The cost of spin 31/2 in Th⁵³⁺

In atomic units and in the continuum, 37 electrons around a fixed charge 90 have H = Σ (pᵢ²/2 − 90/rᵢ) + Σ 1/rᵢⱼ, with 666 pairs. E is the lowest energy, and E′ the lowest with 34 spins up and 3 down (total spin at least 31/2). Bound Δ = E′ − E.

Final and intermediate bounds are rounded outwards (lower ones down, upper ones up), with their coefficients rounded in the safe direction. Percentages come from the printed numbers.

1. Bare shells. Each spin has n² places at −4050/n². Freely filled, the shells hold 2, 8, 18, 9. At spin 31/2 they hold 1, 4, 9, 16, 4 up and 1, 2 down. Without repulsion,
E ≥ −4050·(2 + 8/4 + 18/9 + 9/16) = −212625/8 ≥ −26579,
E′ ≥ −4050·(2 + 6/4 + 9/9 + 16/16 + 4/25) = −22923.

2. Screened shells. Let v = δ/(e^(δr) − 1). Lowering the centrifugal 1/r² to v² + δv makes −90v solvable (Eckart), with levels −(90/n − nδ/2)²/2 for all ℓ < n. Once n²δ ≥ 180 a level counts as 0, which is higher. The two fillings give at least
S = −(90 − δ/2)² − 4(45 − δ)² − 9(30 − 3δ/2)² = −24300 + 1260δ − 49δ²/2, if δ ≥ 45/4, which unbinds n = 4 and leaves 9 of the 37 at zero energy;
S′ = −(90 − δ/2)² − 3(45 − δ)² − (9/2)(30 − 3δ/2)² − 8(45/2 − 2δ)² = −22275 + 1485δ − 363δ²/8, if δ ≥ 7.2, which unbinds n = 5 and leaves 4 of the 37 at zero energy.
A cloud with potential Q(1/r − v) turns p²/2 − 90/r into Q/90 of the screened operator plus 1 − Q/90 of the bare one, and each is filled separately.

3. Onsager's inequality. The kernel (1 − e^(−μr))/r < 1/r is positive definite, and completing its square about a potential u(r)/r with u(0) = 0 gives Σ 1/rᵢⱼ ≥ Σ u(rᵢ)/rᵢ − ½∫(u′² + u″²/μ²)dr − 37μ/2. For u = Q(1 − rv) the integral term is Q²(δ + δ³/(5μ²))(15 − π²)/36, and (15 − π²)/36 < 1/7. Here and below, the rows show each energy's best Q from a scan of integers, and one other.
Q = 37, μ = 1.6δ: E ≥ (37/90)S − (53/90)·26579 − (1369/7 + 1369/(35·1.6²) + 37·1.6/2)δ ≥ −25643 + 277.5δ − 10.08δ², at least −23734 for δ = 14.
Q = 40, μ = 1.7δ: E ≥ (4/9)S − (5/9)·26579 − (1600/7 + 1600/(35·1.7²) + 37·1.7/2)δ ≥ −25567 + 284.1δ − 10.89δ², at least −23715 for δ = 13.
Q = 37, μ = 1.6δ: E′ ≥ (37/90)S′ − (53/90)·22923 − (1369/7 + 1369/(35·1.6²) + 37·1.6/2)δ ≥ −22657 + 370.0δ − 18.66δ², at least −20823 for δ = 9.9.
Q = 41, μ = 1.7δ: E′ ≥ (41/90)S′ − (49/90)·22923 − (1681/7 + 1681/(35·1.7²) + 37·1.7/2)δ ≥ −22628 + 388.2δ − 20.68δ², at least −20807 for δ = 9.4.

4. Trial states. For this bound, take the fillings 1s² 2p⁶ 2s² 3d¹⁰ 3s² 3p⁶ 4f⁹ and 1s² 2p⁵ 2s¹ 3d⁵ 3s¹ 3p³ 4f⁷ 4s¹ 4p³ 4d⁵ 5g⁴, which needn't be the atom's own. Average over determinants and drop exchange. By Newton's theorem each pair repels by at most ⟨1/r⟩ of its later member, so each subshell sees a point charge Z* and can be hydrogenic. Within a nodeless one there is a further factor 1 − C(4n, 2n)/16ⁿ, at most 5/8 for 1s, 0.73 for 2p, 0.78 for 3d, 0.81 for 4f and 0.83 for 5g. Some combination of hydrogenic 3d and 4d is orthogonal to the 3d already chosen, and serves as 4d with energy at most −Z*²/32; likewise for 2s, 3s, 3p, 4s and 4p.
1s²: Z* = 90 − 5/16 = 89.6875, energy −2·89.6875²/2 ≤ −8043
2p⁶: Z* = 90 − 2 − 2.5·0.73 = 86.175, energy −6·86.175²/8 ≤ −5569
2s²: Z* = 90 − 8 − 0.5 = 81.5, energy −2·81.5²/8 ≤ −1660
3d¹⁰: Z* = 90 − 10 − 4.5·0.78 = 76.49, energy −10·76.49²/18 ≤ −3250
3s²: Z* = 90 − 20 − 0.5 = 69.5, energy −2·69.5²/18 ≤ −536
3p⁶: Z* = 90 − 22 − 2.5 = 65.5, energy −6·65.5²/18 ≤ −1430
4f⁹: Z* = 90 − 28 − 4·0.81 = 58.76, energy −9·58.76²/32 ≤ −971
The sum gives E ≤ −21459.
1s²: Z* = 90 − 5/16 = 89.6875, energy −2·89.6875²/2 ≤ −8043
2p⁵ (3↑, 2↓): Z* = 90 − 2 − 2·0.73 = 86.54, energy −5·86.54²/8 ≤ −4680
2s¹ (1↑, 0↓): Z* = 90 − 7 = 83, energy −83²/8 ≤ −861
3d⁵ (5↑, 0↓): Z* = 90 − 8 − 2·0.78 = 80.44, energy −5·80.44²/18 ≤ −1797
3s¹ (1↑, 0↓): Z* = 90 − 13 = 77, energy −77²/18 ≤ −329
3p³ (3↑, 0↓): Z* = 90 − 14 − 1 = 75, energy −3·75²/18 ≤ −937
4f⁷ (7↑, 0↓): Z* = 90 − 17 − 3·0.81 = 70.57, energy −7·70.57²/32 ≤ −1089
4s¹ (1↑, 0↓): Z* = 90 − 24 = 66, energy −66²/32 ≤ −136
4p³ (3↑, 0↓): Z* = 90 − 25 − 1 = 64, energy −3·64²/32 = −384
4d⁵ (5↑, 0↓): Z* = 90 − 28 − 2 = 60, energy −5·60²/32 ≤ −562
5g⁴ (4↑, 0↓): Z* = 90 − 33 − 1.5·0.83 = 55.755, energy −4·55.755²/50 ≤ −248
The sum gives E′ ≤ −19066.

Result: Δ ≥ 21459 − 20807 = 652 and Δ ≤ 23715 − 19066 = 4649. So the ground state of Th⁵³⁺ has spin at most 29/2. The bare shells alone give Δ ≥ −1464, so the proof needs the screening. The interval from 652 to 4649 is 109% as wide as the bare value of Δ, which step 1 puts at 26579 − 22923 = 3656. A numerical mean field gives −22256 and −19638, so Δ ≈ 2618 (uncertified).

Second case. The cost of spin 29/2 in Cs¹⁸⁺. 37 electrons around a fixed charge 55 have H = Σ (pᵢ²/2 − 55/rᵢ) + Σ 1/rᵢⱼ, with 666 pairs. E is the lowest energy, and E′ the lowest with 33 spins up and 4 down (total spin at least 29/2).

1. Bare shells. Each spin has n² places at −3025/(2n²). Freely filled, the shells hold 2, 8, 18, 9. At spin 29/2 they hold 1, 4, 9, 16, 3 up and 1, 3 down. Without repulsion,
E ≥ −(3025/2)·(2 + 8/4 + 18/9 + 9/16) = −317625/32 ≥ −9926,
E′ ≥ −(3025/2)·(2 + 7/4 + 9/9 + 16/16 + 3/25) = −71027/8 ≥ −8879.

2. Screened shells. The two fillings give at least
S = −(55 − δ/2)² − 4(55/2 − δ)² − 9(55/3 − 3δ/2)² = −9075 + 770δ − 49δ²/2, if δ ≥ 55/8, which unbinds n = 4 and leaves 9 of the 37 at zero energy;
S′ = −(55 − δ/2)² − (7/2)(55/2 − δ)² − (9/2)(55/3 − 3δ/2)² − 8(55/4 − 2δ)² = −69575/8 + 935δ − 367δ²/8, if δ ≥ 4.4, which unbinds n = 5 and leaves 3 of the 37 at zero energy.

3. Onsager's inequality. The kernel (1 − e^(−μr))/r < 1/r is positive definite, and completing its square about a potential u(r)/r with u(0) = 0 gives Σ 1/rᵢⱼ ≥ Σ u(rᵢ)/rᵢ − ½∫(u′² + u″²/μ²)dr − 37μ/2.
Q = 37, μ = 1.6δ: E ≥ (37/55)S − (18/55)·9926 − (1369/7 + 1369/(35·1.6²) + 37·1.6/2)δ ≥ −9354 + 277.5δ − 16.49δ², at least −8187 for δ = 8.4.
Q = 41, μ = 1.7δ: E ≥ (41/55)S − (14/55)·9926 − (1681/7 + 1681/(35·1.7²) + 37·1.7/2)δ ≥ −9292 + 285.7δ − 18.27δ², at least −8176 for δ = 7.8.
Q = 37, μ = 1.6δ: E′ ≥ (37/55)S′ − (18/55)·8879 − (1369/7 + 1369/(35·1.6²) + 37·1.6/2)δ ≥ −8757 + 388.5δ − 30.87δ², at least −7535 for δ = 6.3.
Q = 42, μ = 1.8δ: E′ ≥ (42/55)S′ − (13/55)·8879 − (1764/7 + 1764/(35·1.8²) + 37·1.8/2)δ ≥ −8740 + 413.1δ − 35.04δ², at least −7523 for δ = 5.9.

4. Trial states.
1s²: Z* = 55 − 5/16 = 54.6875, energy −2·54.6875²/2 ≤ −2990
2p⁶: Z* = 55 − 2 − 2.5·0.73 = 51.175, energy −6·51.175²/8 ≤ −1964
2s²: Z* = 55 − 8 − 0.5 = 46.5, energy −2·46.5²/8 ≤ −540
3d¹⁰: Z* = 55 − 10 − 4.5·0.78 = 41.49, energy −10·41.49²/18 ≤ −956
3s²: Z* = 55 − 20 − 0.5 = 34.5, energy −2·34.5²/18 ≤ −132
3p⁶: Z* = 55 − 22 − 2.5 = 30.5, energy −6·30.5²/18 ≤ −310
4f⁹: Z* = 55 − 28 − 4·0.81 = 23.76, energy −9·23.76²/32 ≤ −158
The sum gives E ≤ −7050.
1s²: Z* = 55 − 5/16 = 54.6875, energy −2·54.6875²/2 ≤ −2990
2p⁶: Z* = 55 − 2 − 2.5·0.73 = 51.175, energy −6·51.175²/8 ≤ −1964
2s¹ (1↑, 0↓): Z* = 55 − 8 = 47, energy −47²/8 ≤ −276
3d⁵ (5↑, 0↓): Z* = 55 − 9 − 2·0.78 = 44.44, energy −5·44.44²/18 ≤ −548
3s¹ (1↑, 0↓): Z* = 55 − 14 = 41, energy −41²/18 ≤ −93
3p³ (3↑, 0↓): Z* = 55 − 15 − 1 = 39, energy −3·39²/18 ≤ −253
4f⁷ (7↑, 0↓): Z* = 55 − 18 − 3·0.81 = 34.57, energy −7·34.57²/32 ≤ −261
4s¹ (1↑, 0↓): Z* = 55 − 25 = 30, energy −30²/32 ≤ −28
4p³ (3↑, 0↓): Z* = 55 − 26 − 1 = 28, energy −3·28²/32 ≤ −73
4d⁵ (5↑, 0↓): Z* = 55 − 29 − 2 = 24, energy −5·24²/32 = −90
5g³ (3↑, 0↓): Z* = 55 − 34 − 0.83 = 20.17, energy −3·20.17²/50 ≤ −24
The sum gives E′ ≤ −6600.

Result: Δ ≥ 7050 − 7523 = −473 and Δ ≤ 8176 − 6600 = 1576. The first says less than the trivial Δ ≥ 0, so these bounds don't exclude spin 29/2 from the ground state. The interval from 0 to 1576 is 151% as wide as the bare value of Δ, which step 1 puts at 9926 − 8879 = 1047. A numerical mean field gives −7427 and −6874, so Δ ≈ 553 (uncertified).